Weighted Anderson clusters for a spin-½ Heisenberg strip with four sites, three squares and one pendant spin per cell

Each cell n ∈ ℤ has spins aₙ, bₙ, cₙ and dₙ of length ½ (ħ = 1), and

H = Σₙ [aₙ·bₙ + aₙ·cₙ + dₙ·aₙ₊₁ + cₙ·dₙ + cₙ·cₙ₊₁ + dₙ·dₙ₊₁].

Bound the ground-state energy per cell, e, by sharing each coupling among its copies in a finite cluster, equally and then optimally.

Gaps and percentage ranges come from the printed, rounded bounds, and the ranges are rounded outwards (lower ends down, upper ends up).

If the translates of K add up to H, then e is at least K's lowest level. All bounds are verified and rounded outwards. On the consecutive sites c₁, d₁, a₂, b₂, c₂, d₂ (written c₁…d₂), equal shares give

K = a₂·b₂ + a₂·c₂ + d₁·a₂ + (1/2) (c₁·d₁ + c₂·d₂) + c₁·c₂ + d₁·d₂.

The sectors of K begin at −(7 + √13)/4 ≈ −2.6514 for total spin 0 (5 multiplets), −2.147 for 1 (9), −0.829 for 2 (5) and 1.5 for 3 (1). So e ≥ −2.652.

On c₁…c₃, equal shares give

K = (1/2) (a₂·b₂ + a₃·b₃ + a₂·c₂ + a₃·c₃ + d₁·a₂ + d₂·a₃ + c₁·d₁ + c₂·d₂ + c₁·c₂ + c₂·c₃) + d₁·d₂.

The sectors of K begin at −2.4311 for total spin ½ (42 multiplets), −2.118 for 3/2 (48), −1.359 for 5/2 (27), −0.227 for 7/2 (8) and 1.5 for 9/2 (1). So e ≥ −2.432.

The lowest multiplet has ⟨a₂·b₂⟩ = −0.63 and ⟨a₃·b₃⟩ = −0.49; ⟨a₂·c₂⟩ = −0.26 and ⟨a₃·c₃⟩ = −0.43; ⟨d₁·a₂⟩ = −0.231 and ⟨d₂·a₃⟩ = −0.238; ⟨c₁·d₁⟩ = −0.37 and ⟨c₂·d₂⟩ = −0.31; ⟨c₁·c₂⟩ = −0.46 and ⟨c₂·c₃⟩ = −0.35. To first order, moving part of a positive coupling to a copy with a higher mean raises the level, though the joint optimum need not follow this for every copy. Optimizing and rounding gives

K = 0.4 a₂·b₂ + 0.6 a₃·b₃ + 0.6 a₂·c₂ + 0.4 a₃·c₃ + 0.4 d₁·a₂ + 0.6 d₂·a₃ + 0.3 c₁·d₁ + 0.7 c₂·d₂ + 0.5 c₁·c₂ + 0.5 c₂·c₃ + d₁·d₂.

The sectors of K begin at −2.4095 for total spin ½, −2.170 for 3/2, −1.431 for 5/2, −0.335 for 7/2 and 1.5 for 9/2. So e ≥ −2.410. This cluster's −2.408 in the table below uses the shares before rounding.

Matrix-product states of bond dimension χ give e ≤ −1.956 (χ = 2), −2.093 (χ = 4), −2.170 (χ = 8), −2.181 (χ = 16) and −2.185 (χ = 32 to 48). For 12 of the 27 clusters tried, picked by their results, the table has the lower bound with equal shares, that level's total spin, and the bound with optimized shares. A gap is the distance to −2.185 as a fraction of |e| ≈ 2.185.

cluster | spins | states | equal shares | total spin | gap | optimized | gap | time
c₁…d₂ | 6 | 64 | −2.652 | 0 | 21% | −2.652 | 21% | 0.02 s
c₁…a₃ | 7 | 128 | −2.604 | ½ | 19% | −2.595 | 19% | 0.05 s
d₁…c₃ | 8 | 256 | −2.592 | 0 | 19% | −2.587 | 18% | 0.07 s
c₁…c₃ | 9 | 512 | −2.432 | ½ | 11% | −2.408 | 10% | 0.1 s
a₁…b₃ | 10 | 1024 | −2.575 | 0 | 18% | −2.552 | 17% | 0.1 s
b₁…c₃ | 10 | 1024 | −2.432 | degenerate | 11% | −2.408 | 10% | 0.1 s
c₁…d₃ | 10 | 1024 | −2.385 | 0 | 9.2% | −2.316 | 6.0% | 0.2 s
d₁…a₄ | 10 | 1024 | −2.482 | 0 | 14% | −2.408 | 10% | 0.1 s
c₁…a₄ | 11 | 2048 | −2.376 | ½ | 8.7% | −2.303 | 5.4% | 0.3 s
d₁…c₄ | 12 | 4096 | −2.310 | 1 | 5.7% | −2.281 | 4.4% | 0.3 s
c₁…c₄ | 13 | 8192 | −2.319 | ½ | 6.1% | −2.268 | 3.8% | 0.6 s
c₁…d₄ | 14 | 16384 | −2.325 | 0 | 6.4% | −2.256 | 3.2% | 7 s

So −2.256 ≤ e ≤ −2.185. The lower bound comes from the row c₁…d₄, whose shares are listed below. The cluster a₁…b₃, which cuts d₀·a₁, c₀·c₁, d₀·d₁ on the left and a₃·c₃, c₂·c₃, d₂·d₃ on the right, leaves an optimized gap of 0.367, which is 2.8 times the 0.131 of c₁…d₃, which cuts a₁·c₁, c₀·c₁, d₀·d₁ on the left and d₃·a₄, c₃·c₄, d₃·d₄ on the right.

On c₁…d₄, the rounded shares below, listed from left to right, prove e ≥ −2.256. At the optimum, some state of the lowest level gives all copies of a term one mean. The means are uncertified.

term | copies' means at equal shares | new shares | common mean at the optimum | trial state
aₙ·bₙ | −0.58, −0.58, −0.58 | 0.24, 0.52, 0.24 | −0.572 | −0.585
aₙ·cₙ | −0.28, −0.28, −0.31 | 0.37, 0.5, 0.13 | −0.295 | −0.284
dₙ·aₙ₊₁ | −0.31, −0.28, −0.28 | 0.13, 0.5, 0.37 | −0.295 | −0.284
cₙ·dₙ | −0.43, −0.32, −0.32, −0.43 | 0, 0.5, 0.5, 0 | −0.364 | −0.385
cₙ·cₙ₊₁ | −0.46, −0.30, −0.41 | 0.23, 0.51, 0.26 | −0.364 | −0.324
dₙ·dₙ₊₁ | −0.41, −0.30, −0.46 | 0.26, 0.51, 0.23 | −0.364 | −0.324

The classical energy is −1.5, so fluctuations deepen it by 45.6 to 50.4%. Linear spin-wave theory gives −2.1037, above [−2.256, −2.185].

With coupling J on dₙ·dₙ₊₁, the cluster c₁…c₃ has these rounded best shares. The upper bounds use χ ≤ 16.

J | equal-share bound | shares of aₙ·bₙ | aₙ·cₙ | dₙ·aₙ₊₁ | cₙ·dₙ | cₙ·cₙ₊₁ | e ≥ | e ≤
0.25 | −2.105 | 0.3, 0.7 | 0.6, 0.4 | 0.3, 0.7 | 0.1, 0.9 | 0.5, 0.5 | −2.060 | −1.970
0.5 | −2.191 | 0.25, 0.75 | 0.5, 0.5 | 0.25, 0.75 | 0.25, 0.75 | 0.5, 0.5 | −2.158 | −2.033
1.5 | −2.730 | 0.4, 0.6 | 0.55, 0.45 | 0.4, 0.6 | 0.35, 0.65 | 0.45, 0.55 | −2.711 | −2.350
2 | −3.058 | 0.4, 0.6 | 0.55, 0.45 | 0.4, 0.6 | 0.4, 0.6 | 0.45, 0.55 | −3.041 | −2.532